Six spin-½ electrons on Haldane's sphere at 2l = 8 with V₀ and V₁ repulsion, total spin 1

N = 6 spin-½ electrons share the 9 orbitals of one Landau level on a sphere, a finite shell with l = 4. That is the value 2l = (3/2) N − 1 of the singlet ν = 2/3 state. With n_m the number of pairs of angular momentum 2l − m (spin triplets for odd m, singlets otherwise), and Haldane's pseudopotentials V_m as coefficients,
H = n₀ + 0.25 n₁.
Bound the lowest energy E with total spin S = 1.

After allowing for any numerical error, bounds are rounded outwards (lower ones down, upper ones up), and the certificate's constant down. Gaps come from the printed numbers, and the shares of the excess are rounded to sum to 100%.

The 9 numbers n_m ≥ 0 sum to 15, of which S(S + 1)/2 + 3N(N − 2)/8 = 10 are triplets. Spread evenly over the pair states they give 2.931, the mean energy of all 3,402 states with S = S_z = 1. The best S = 1 vector in 328 occupation states (20 ms) gives E ≤ 0.903. Gaps to the upper bound are given as shares of the 2.028 gained below that mean.

Minimizing ⟨H⟩ over mean n_m, under conditions that every state obeys, bounds E from below. The rank-k density multipole has the square G_k = 6 + 2 Σ R_k(m) n_m ≥ 0, where the 6j symbol in R_k(m) = 9(−1)^m{4 4 8−m; 4 4 k} makes it a polynomial in x = (8 − m)(9 − m)/40 − 1: R₁ = x, R₂ = (120 x² + 3 x − 40)/77. The spin density gives G′_k = 18 + 2 (Σ_triplet − 3 Σ_singlet) R_k n_m ≥ 0.
The G_k with k ≤ 1 leave the bound at the trivial 0.
With G₁ and G₂ alone, the minimum 0.459 has n₁ ≈ 1.84, n₂ = 5, n₃ = 70/13 and n₇ = 25/9, where R₂ ≈ −0.255, −0.514, −0.432, 0.850 and G₁ = G₂ = 0.
Each row gives the bound, and the multipole that its minimum violates most (relative to its constant term), both from unrounded n_m.
conditions | E ≥ | gap | worst multipole | time
G_k, k ≤ 1 | 0.000 | 45% | G₂ = −6.8 | <1 ms
G_k, k ≤ 2 | 0.459 | 22% | all ≥ 0 | <1 ms
all G_k, G′_k | 0.459 | 22% | all ≥ 0 | 2 ms

A rounded certificate for the full linear program subtracts
0.167 G₁ + 0.091 G₂ + 0.085 (triplets − 10)
from H, leaving the constant −0.69800 and pair energies ≥ 0.07678. So E ≥ 15·0.07678 − 0.69800 ≥ 0.453. The best trial state's excess of 0.450 over that sits, by unrounded values, in n₄ (32%), G₂ (29%), n₅ (18%), G₁ (11%), n₀ (5%) and n₆ (4%), with the other 1% in smaller terms. The unrounded certificate, which isn't printed, proves the stronger 0.459.

For cubic O, O†O + OO† has no three-body part, so it constrains the n_m too. Its positivity for O = a†a†a† (T1: 18 blocks up to 3×3, 20 ms) leaves the bound as it is. Adding O = a†a†a (T2: 24 blocks up to 9×9, 50 ms) gives 0.682 (gap 11%). In all, 0.682 ≤ E ≤ 0.903, with the lower bound from the run with T2, whose own certificate isn't printed.

The mean n_m at each optimum, and the structure factor from all the unrounded n_m (uncertified):
m | x | spread evenly | linear program | + T1, T2 | best trial
0 | 0.80 | 1.89 | 0 | 0.00 | 0.04
1 | 0.40 | 4.17 | 1.84 | 2.73 | 3.47
2 | 0.05 | 1.44 | 5.00 | 4.28 | 3.53
3 | −0.25 | 3.06 | 5.38 | 3.53 | 2.76
4 | −0.50 | 1.00 | 0 | 0.69 | 1.23
5 | −0.70 | 1.94 | 0 | 2.03 | 2.46
6 | −0.85 | 0.56 | 0 | 0.00 | 0.19
7 | −0.95 | 0.83 | 2.78 | 1.71 | 1.31
8 | −1.00 | 0.11 | 0 | 0.03 | 0.01
G_k/6 for k = 1, …, 8, linear program: 0, 0, 0.35, 2.34, 0.83, 0.52, 1.13, 0.22.
+ T1, T2: 0.00, 0.14, 0.56, 1.42, 1.08, 0.93, 0.82, 0.38.
Best trial: 0.05, 0.24, 0.60, 0.97, 1.07, 1.02, 0.82, 0.50.

The same conditions, spin by spin:
S | E ≥ | E ≤
0 | 0.637 | 0.733
1 | 0.682 | 0.903
2 | 0.790 | 1.061
3 | 1.066 | 1.251
The ground state must have S = 0 or 1. A Zeeman term −B S_z forces S = 3 when B > 0.461, and can't when 0 ≤ B < 0.111.